Ising model on the stuffed kagome lattice, with J₁, J₁′, J₂′, J₃ and J₃′

The infinite stuffed kagome lattice consists of the integer points (x, y), of type A where x and y are both even and B elsewhere, with metric R² = x² + xy + y². Each site has a spin σ = ±1, and H = Σ J σᵢσⱼ, counting each pair once, with couplings labelled by symmetry class.

class | R² | example | pairs per site
1 | 1 | (0,0) to (1,0), A–B | 3/2
1′ | 1 | (1,0) to (0,1), B–B | 3/2
2′ | 3 | (−1,0) to (0,1), B–B | 3/2
3 | 4 | (0,1) to (2,1), B–B, ends share no class-1 neighbours | 3/2
3′ | 4 | (0,0) to (2,0), A–A | 3/4

Bound the ground-state energy per site, E₀, for (J₁, J₁′, J₂′, J₃, J₃′) = (−3, 2, −1, 1, 1), (5, 1, 2, 1, −1), (−3, 1, 1, 1, −1), (10, 2, 5, 1, 6) and (8, 1, 6, 1, −5).

With spatial averages C = ⟨σᵢσⱼ⟩, the energy per site is E = (3/2)J₁C₁ + (3/2)J₁′C₁′ + (3/2)J₂′C₂′ + (3/2)J₃C₃ + (3/4)J₃′C₃′. An inequality that holds in every state of a small cluster can be averaged over all the cluster's symmetry images. That makes it a linear constraint on these moments in any configuration, periodic or not. Below, a, b, c, … are the values on a cluster's sites, in order, and brackets give the classes of their pairs. Each step adds a constraint that the last optimum violates, and minimizes E again. The steps were picked from a wider search, with the final certificate known.

For (−3, 2, −1, 1, 1), E = −(9/2)C₁ + 3C₁′ − (3/2)C₂′ + (3/2)C₃ + (3/4)C₃′. Term by term, E ≥ −45/4 at the moments (C₁, C₁′, C₂′, C₃, C₃′) = (1, −1, 1, −1, −1).
On the equilateral triangle a (0,0), b (1,0), c (0,1) [ab, ac in class 1; bc in 1′], ⟨(b+c−a)²⟩ = 3 − 4C₁ + 2C₁′ ≥ 1, as the sum is odd, so L₁ = 1 − 2C₁ + C₁′ ≥ 0. It was −2 at the last optimum; now linear programming gives E ≥ −27/4 at (0, −1, 1, −1, −1).
On the straight row a (0,1), b (1,1), c (2,1) [ab, bc in 1′; ac in 3], (a+b+c)² ≥ 1 gives L₂ = 1 + 2C₁′ + C₃ ≥ 0. It was −2; now E ≥ −6 at (1/2, 0, 1, −1, −1).
On (0,0), (1,0), (2,0) [ab, bc in 1; ac in 3′], (a−b+c)² ≥ 1 gives L₃ = 1 − 2C₁ + C₃′ ≥ 0. It was −1; now E ≥ −21/4 at (1/2, 0, 1, −1, 0).
On (1,0), (0,1), (2,1) [ab in 1′; ac in 2′; bc in 3], (b+c−a)² ≥ 1 gives L₄ = 1 − C₁′ − C₂′ + C₃ ≥ 0. It was −1; now E ≥ −19/4 at (1/3, −1/3, 1, −1/3, −1/3).
The certificate is E + 19/4 = (3/2)L₁ + L₂ + (3/4)L₃ + (1/2)L₄ + (1 − C₂′), in which no term is negative. From above, a search of periodic cells suggests σ = −1 only at (0,0), (1,0), (2,1), (1,3), with periods (2,2), (−2,4) (12-site √3×√3 cell). Per cell 6 of 18, 12 of 18, 0 of 18, 12 of 18 and 6 of 9 pairs are antiparallel, which matches the optimum, so E₀ = −19/4.
Relative to the ordering energy (a uniformly random configuration’s energy minus this one’s), 19/4, the gap went 137%, 42%, 26%, 11%, 0, and dropping one constraint reopens it to 42% (L₁), 42% (L₂), 11% (L₃) or 11% (L₄). For general couplings the multipliers are (−3J₁ − 3J₃′)/4 on L₁, (J₁ + 2J₁′ + 2J₃ + J₃′)/4 on L₂, 3J₃′/4 on L₃, (4J₃ − J₁ − 2J₁′ − J₃′)/4 on L₄ and (J₁ + 2J₁′ − 6J₂′ − 4J₃ + J₃′)/4 on (1 − C₂′). Varying J₃ alone, the proof holds for 1/2 ≤ J₃ ≤ 2. Above 2 the structure is beaten by σ = +1 only at (0,0), (1,0), (3,0), (0,1), (3,1), (0,3), (1,3), with periods (4,0), (0,4) (16-site 2×2 cell), with moments (1/2, 0, 0, −1, 0).

For (5, 1, 2, 1, −1), E = (15/2)C₁ + (3/2)C₁′ + 3C₂′ + (3/2)C₃ − (3/4)C₃′. With L₁ to L₄, E ≥ −51/4 at (−1, 0, −1, −1, 1).
On (−1,0), (0,0), (0,1) [ab, bc in 1; ac in 2′], (a+b+c)² ≥ 1 gives L₅ = 1 + 2C₁ + C₂′ ≥ 0. It was −2; now E ≥ −25/4 at (−1, −1/3, 1, −1/3, 1).
On the sites of L₁, (a+b+c)² ≥ 1 gives L₆ = 1 + 2C₁ + C₁′ ≥ 0. It was −4/3; now E ≥ −6 at (−1/2, 0, 0, −1, 1).
On the rectangle a (2,0), b (0,0), c (0,1), d (2,−1) [bc, da in 1; cd in 3; ab in 3′], one of a = b, b ≠ c, c ≠ d, d ≠ a must fail. Their failure rates obey (1 − C₃′)/2 + 2(1 + C₁)/2 + (1 + C₃)/2 ≥ 1, or L₇ = 2 + 2C₁ + C₃ − C₃′ ≥ 0. It was −1; now E ≥ −21/4 at (−1/2, 0, 0, −1, 0).
The certificate is E + 21/4 = (3/4)L₂ + 3L₅ + (3/4)L₇. Take σ = +1 only at (0,0), (1,1), (2,1), (1,2), (3,2), (2,3), (3,3), with periods (4,0), (0,4) (16-site 2×2 cell). Per cell 18 of 24, 12 of 24, 12 of 24, 24 of 24 and 6 of 12 pairs are antiparallel, which matches the optimum, so E₀ = −21/4.
Relative to the ordering energy, 21/4, the gap went 143%, 19%, 14%, 0, and dropping one constraint reopens it to 29% (L₂), 86% (L₅) or 14% (L₇). The simpler choice of σ = −1 only at (0,0), (1,0), (2,0), (0,1), (1,1), (0,2), with periods (2,2), (−2,4) (12-site √3×√3 cell) has moments (−1/3, 1/3, −1/3, −1/3, 1), so the certificate's nonzero term is L₂ = 4/3, and it lies (3/4)·(4/3) = 1 above the lower bound.

For (−3, 1, 1, 1, −1), E = −(9/2)C₁ + (3/2)C₁′ + (3/2)C₂′ + (3/2)C₃ − (3/4)C₃′. With L₁ to L₇, E ≥ −27/4 at (1, 1, −1, −1, 1).
On the sites of L₅, (a−b+c)² ≥ 1 gives L₈ = 1 − 2C₁ + C₂′ ≥ 0. It was −2; now E ≥ −9/2 at (1/2, 0, 0, −1, 1).
On the rectangle a (0,0), b (0,1), c (2,−1), d (2,0) [ab, cd in 1; bc in 3; da in 3′], one of a = b, b ≠ c, c = d, d = a must fail. Their failure rates obey 2(1 − C₁)/2 + (1 + C₃)/2 + (1 − C₃′)/2 ≥ 1, or L₉ = 2 − 2C₁ + C₃ − C₃′ ≥ 0. It was −1; now E ≥ −15/4 at (1/2, 0, 0, −1, 0).
The certificate is E + 15/4 = (3/4)L₂ + (3/2)L₈ + (3/4)L₉. Take σ = +1 only at (0,0), (1,0), (3,0), (0,1), (3,1), (0,3), (1,3), with periods (4,0), (0,4) (16-site 2×2 cell). Per cell 6 of 24, 12 of 24, 12 of 24, 24 of 24 and 6 of 12 pairs are antiparallel, which matches the optimum, so E₀ = −15/4.
Relative to the ordering energy, 15/4, the gap went 80%, 20%, 0, and dropping one constraint reopens it to 40% (L₂), 40% (L₈) or 20% (L₉). For general couplings the multipliers are (3J₃′ − 3J₁ − 6J₂′)/4 on L₁, (3J₁ + 6J₁′ + 6J₂′ − 3J₃′)/8 on L₂, 3J₂′/2 on L₈, −3J₃′/4 on L₉ and (12J₃ + 9J₃′ − 3J₁ − 6J₁′ − 6J₂′)/8 on (1 + C₃). Varying J₃′ alone, the proof holds for −1 ≤ J₃′ ≤ 0.

For (10, 2, 5, 1, 6), E = 15C₁ + 3C₁′ + (15/2)C₂′ + (3/2)C₃ + (9/2)C₃′. With L₁ to L₉, E ≥ −27/2 at (−1/2, 0, 0, −1, −1).
On (0,0), (2,0), (0,2) [all pairs in class 3′], (a+b+c)² ≥ 1 gives L₁₀ = 1 + 3C₃′ ≥ 0. It was −2; now E ≥ −21/2 at (−1/2, 0, 0, −1, −1/3).
On the sites of L₃, (a+b+c)² ≥ 1 gives L₁₁ = 1 + 2C₁ + C₃′ ≥ 0. It was −1/3, but (−1/3, −1/3, −1/3, −1/3, −1/3) still reaches −21/2.
On a (1,0), b (0,1), c (1,1), d (2,1), e (1,2) [ab, ac, bc, cd, ce, de in 1′; ad, be in 2′; ae, bd in 3], ⟨(a+b+c+d+e)²⟩ = 5 + 12C₁′ + 4C₂′ + 4C₃ ≥ 1, so L₁₂ = 1 + 3C₁′ + C₂′ + C₃ ≥ 0. It was −2/3; now E ≥ −61/6 at (−1/3, 1/9, −1/3, −1, −1/3).
On the sites of L₄, (a+b+c)² ≥ 1 gives L₁₃ = 1 + C₁′ + C₂′ + C₃ ≥ 0. It was −2/9; now E ≥ −10 at (−1/3, 0, −1/3, −2/3, −1/3).
The certificate is E + 10 = 6L₅ + L₁₀ + (3/2)L₁₁ + (3/4)L₁₂ + (3/4)L₁₃. Take σ = −1 only where 3x + y ≡ 0, 1, 4, 7 mod 8 (16-site cell). Per cell 16 of 24, 12 of 24, 16 of 24, 20 of 24 and 8 of 12 pairs are antiparallel, which matches the optimum, so E₀ = −10.
Relative to the ordering energy, 10, the gap went 35%, 5.0%, 5.0%, 1.7%, 0, and dropping one constraint reopens it to 55% (L₅), 20% (L₁₀), 5.0% (L₁₁), 5.0% (L₁₂) or 1.7% (L₁₃). As C₂′ = −1/3 + L₅ + (1/3)L₁₀ − L₁₁, any configuration within ε of E₀ has −1/3 − (2/3)ε ≤ C₂′ ≤ −1/3 + (1/3)ε.

For (8, 1, 6, 1, −5), E = 12C₁ + (3/2)C₁′ + 9C₂′ + (3/2)C₃ − (15/4)C₃′. With L₁ to L₁₃, E ≥ −51/4 at (0, 0, −1, 0, 1).
On (1,−1), (−1,0), (0,1) [all pairs in class 2′], (a+b+c)² ≥ 1 gives L₁₄ = 1 + 3C₂′ ≥ 0. It was −2; now E ≥ −137/12 at (−1/3, −1/9, −1/3, −1/3, 1).
On a (1,−1), b (0,0), c (1,0), d (2,0), e (0,1), f (1,1) [ab, bc, be, cd, df in 1; ac, ce, cf, ef in 1′; ad, bf, de in a further class 2, with R² = 3; ae in 2′; af in 3; bd in 3′], ⟨(a+2b+c−d+e+f)²⟩ = 9 + 8C₁ + 8C₁′ + 2C₂′ + 2C₃ − 4C₃′ ≥ 1, so L₁₅ = 4 + 4C₁ + 4C₁′ + C₂′ + C₃ − 2C₃′ ≥ 0. It was −4/9; now E ≥ −45/4 at (−1/3, 0, −1/3, −1/3, 1).
On (0,0), (2,0), (0,1) [ac in 1; bc in 2; ab in 3′], (a−b+c)² ≥ 1 gives 1 + C₁ − C₃′ − C₂ ≥ 0. On a (1,0), b (2,0), c (0,1), d (2,1), e (1,2) [ab, bd in 1; ac, de in 1′; bc, be in 2; ad, ce in 2′; ae, cd in 3], ⟨(a+b+c+d+e)²⟩ = 5 + 4C₁ + 4C₁′ + 4C₂′ + 4C₃ + 4C₂ ≥ 1, so 1 + C₁ + C₁′ + C₂′ + C₃ + C₂ ≥ 0. Adding these two cancels C₂ and leaves L₁₆ = 2 + 2C₁ + C₁′ + C₂′ + C₃ − C₃′ ≥ 0. It was −1/3; now E ≥ −43/4 at (−1/3, −1/9, −1/3, 1/9, 1).
The certificate is E + 43/4 = (9/2)L₅ + L₁₄ + (3/2)L₁₆ + (9/4)(1 − C₃′). Take σ = −1 only at (0,0), (1,0), (2,0), (0,1), (1,1), (0,2), with periods (2,2), (−2,4) (12-site √3×√3 cell). Per cell 12 of 18, 6 of 18, 12 of 18, 12 of 18 and 0 of 9 pairs are antiparallel, and the moments are (−1/3, 1/3, −1/3, −1/3, 1), so E₀ = −43/4.
Relative to the ordering energy, 43/4, the gap went 19%, 6.2%, 4.7%, 0, and dropping one constraint reopens it to 47% (L₅), 19% (L₁₄) or 4.7% (L₁₆). The simpler choice of σ = −1 only where y ≡ 0 mod 2 (4-site cell) has moments (−1/3, −1/3, −1/3, 1, 1), so the certificate's nonzero term is L₁₆ = 2/3, and it lies (3/2)·(2/3) = 1 above the lower bound.

The searches whose results were kept took 0.8 s.